Temple and Lehmann bounds for a cored Dehnen halo in the s wave

In the continuum in three dimensions, H = −½∇² + V(r) (ħ = 1, unit mass), with V(r) = −3(1 + 2r)/(1 + r)². Bound the lowest level E with ℓ = 0, using N-term polynomials in r times r e^(−0.9r) or in r² times r e^(−0.25r²) as reduced radial functions. Errors are relative to the binding energy.

Bounds are rounded outwards (lower ones down, upper ones up), and Temple's parameter ρ is rounded down. Errors and the gap come from the printed numbers.

Temple's bound, E ≥ ⟨H⟩ − σ²/(ρ − ⟨H⟩) with σ² = ⟨H²⟩ − ⟨H⟩², follows from (H − E)(H − ρ) ≥ 0. It needs a ρ above ⟨H⟩ and no higher than the rest of this sector's spectrum. Interval arithmetic shows V ≥ −0.8212 − 0.008448/sinh²(0.4r) − 1.7098 sech²(0.4r). That Pöschl–Teller potential, a constant plus ½[α²s(s − 1)/sinh²(αr) − α²b(b + 1) sech²(αr)] with α = 0.4, s = 0.88 and b = 4.15, adds ½[−α²(b − s − 2n)²] to that constant for n nodes. It therefore has its second level at −0.8212 + ½[−(0.4·1.27)²] ≈ −0.9502, so take ρ = −0.96. For reference, node counting gives −1.5663936 < E < −1.5663935. The tables give the N-term Ritz upper bound, that state's variance and Temple bound, and Lehmann's lower bound. Brackets give errors from the middle of the node count's interval.

For u = r e^(−0.9r), Hu/u = 0.9/r − 0.405 − 3/(1 + r)² − 6r/(1 + r)². ⟨1/r⟩ = 0.9, ⟨1/(1 + r)²⟩ ≈ 0.197960 and ⟨r/(1 + r)²⟩ ≈ 0.223630, so ⟨H⟩ ≈ −1.53066. The square is 0.81/r² − 0.729/r + 0.164025 − 5.4/(r(1 + r)²) − 8.37/(1 + r)² + 4.86r/(1 + r)² + 9/(1 + r)⁴ + 36r/(1 + r)⁴ + 36r²/(1 + r)⁴, so ⟨H²⟩ ≈ 1.312200 − 0.656100 + 0.164025 − 1.514434 − 1.656922 + 1.086841 + 0.516632 + 1.615806 + 1.828407 ≈ 2.69646 and σ² ≈ 0.35354. Temple subtracts 0.35354/0.57066 ≈ 0.6195.
With u normalized and ru added, the matrices of 1, H and H² are S ≈ [[1, 1.66667], [1.66667, 3.7037]], H ≈ [[−1.53066, −2.57457], [−2.57457, −4.9652]] and G ≈ [[2.69646, 3.62528], [3.62528, 7.4499]]. From the unrounded entries, Ritz's equation is λ² + 2.21658λ + 1.04932 ≈ 0. Lehmann's bound, the best Temple bound in the span, is the root below ρ of det(G − ρH − λ(H − ρS)), here λ² − 6.96305λ − 13.4932 ≈ 0.
N | Ritz | its σ² | its Temple bound | Lehmann
1 | −1.530 (2.3%) | 0.354 | −2.16 (38%) | −2.16 (38%)
2 | −1.531 (2.3%) | 0.300 | −2.06 (32%) | −1.580 (0.87%)
3 | −1.5578 (0.55%) | 0.0470 | −1.637 (4.5%) | −1.5727 (0.40%)
4 | −1.56567 (0.046%) | 0.00176 | −1.5686 (0.14%) | −1.5683 (0.12%)
6 | −1.56627 (0.0079%) | 0.00474 | −1.5741 (0.49%) | −1.5676 (0.077%)
8 | −1.566378 (0.00099%) | 0.000567 | −1.56732 (0.059%) | −1.56651 (0.0074%)
At N = 8 (2.0 s), the Ritz state's innermost 1% of probability carries 89% of σ², and its outermost 1% carries 2%. The node count's ρ = −0.907 would take Lehmann's bound to −1.56650 (0.0068%).

For u = r e^(−0.25r²), Hu/u = 0.75 − 0.125r² − 3/(1 + r)² − 6r/(1 + r)². ⟨r²⟩ = 3, ⟨1/(1 + r)²⟩ ≈ 0.18301402 and ⟨r/(1 + r)²⟩ ≈ 0.22974108, so ⟨H⟩ ≈ −1.5524885. The square is 0.5625 − 0.1875r² + 0.015625r⁴ − 4.5/(1 + r)² − 9r/(1 + r)² + 0.75r²/(1 + r)² + 1.5r³/(1 + r)² + 9/(1 + r)⁴ + 36r/(1 + r)⁴ + 36r²/(1 + r)⁴, so ⟨H²⟩ ≈ 0.562500 − 0.562500 + 0.234375 − 0.823563 − 2.067670 + 0.268128 + 0.976531 + 0.401916 + 1.533153 + 1.914535 ≈ 2.437405 and σ² ≈ 0.027184. Temple subtracts 0.027184/0.59249 ≈ 0.04588.
Adding r²u gives S ≈ [[1, 3], [3, 15]], H ≈ [[−1.55249, −4.60363], [−4.60363, −18.2032]] and G ≈ [[2.4374, 7.20935], [7.20935, 25.2572]]. From the unrounded entries, Ritz's equation is λ² + 2.31146λ + 1.17781 ≈ 0. Lehmann's is λ² + 1.95787λ + 0.576305 ≈ 0.
N | Ritz | its σ² | its Temple bound | Lehmann
1 | −1.5524 (0.89%) | 0.0272 | −1.599 (2.1%) | −1.599 (2.1%)
2 | −1.553 (0.86%) | 0.0263 | −1.598 (2.0%) | −1.598 (2.0%)
3 | −1.5644 (0.13%) | 0.00776 | −1.578 (0.74%) | −1.5756 (0.59%)
4 | −1.565015 (0.088%) | 0.005861 | −1.5748 (0.54%) | −1.5740 (0.49%)
6 | −1.56610 (0.019%) | 0.00194 | −1.5694 (0.19%) | −1.5691 (0.17%)
8 | −1.566306 (0.0056%) | 0.000812 | −1.5677 (0.083%) | −1.5676 (0.077%)
At N = 8 (2.0 s), the Ritz state's innermost 1% of probability carries 27% of σ², and its outermost 1% carries 8%.

With ρ = −0.96, the tables give at best −1.56651 ≤ E ≤ −1.566378, a gap of 0.0084%.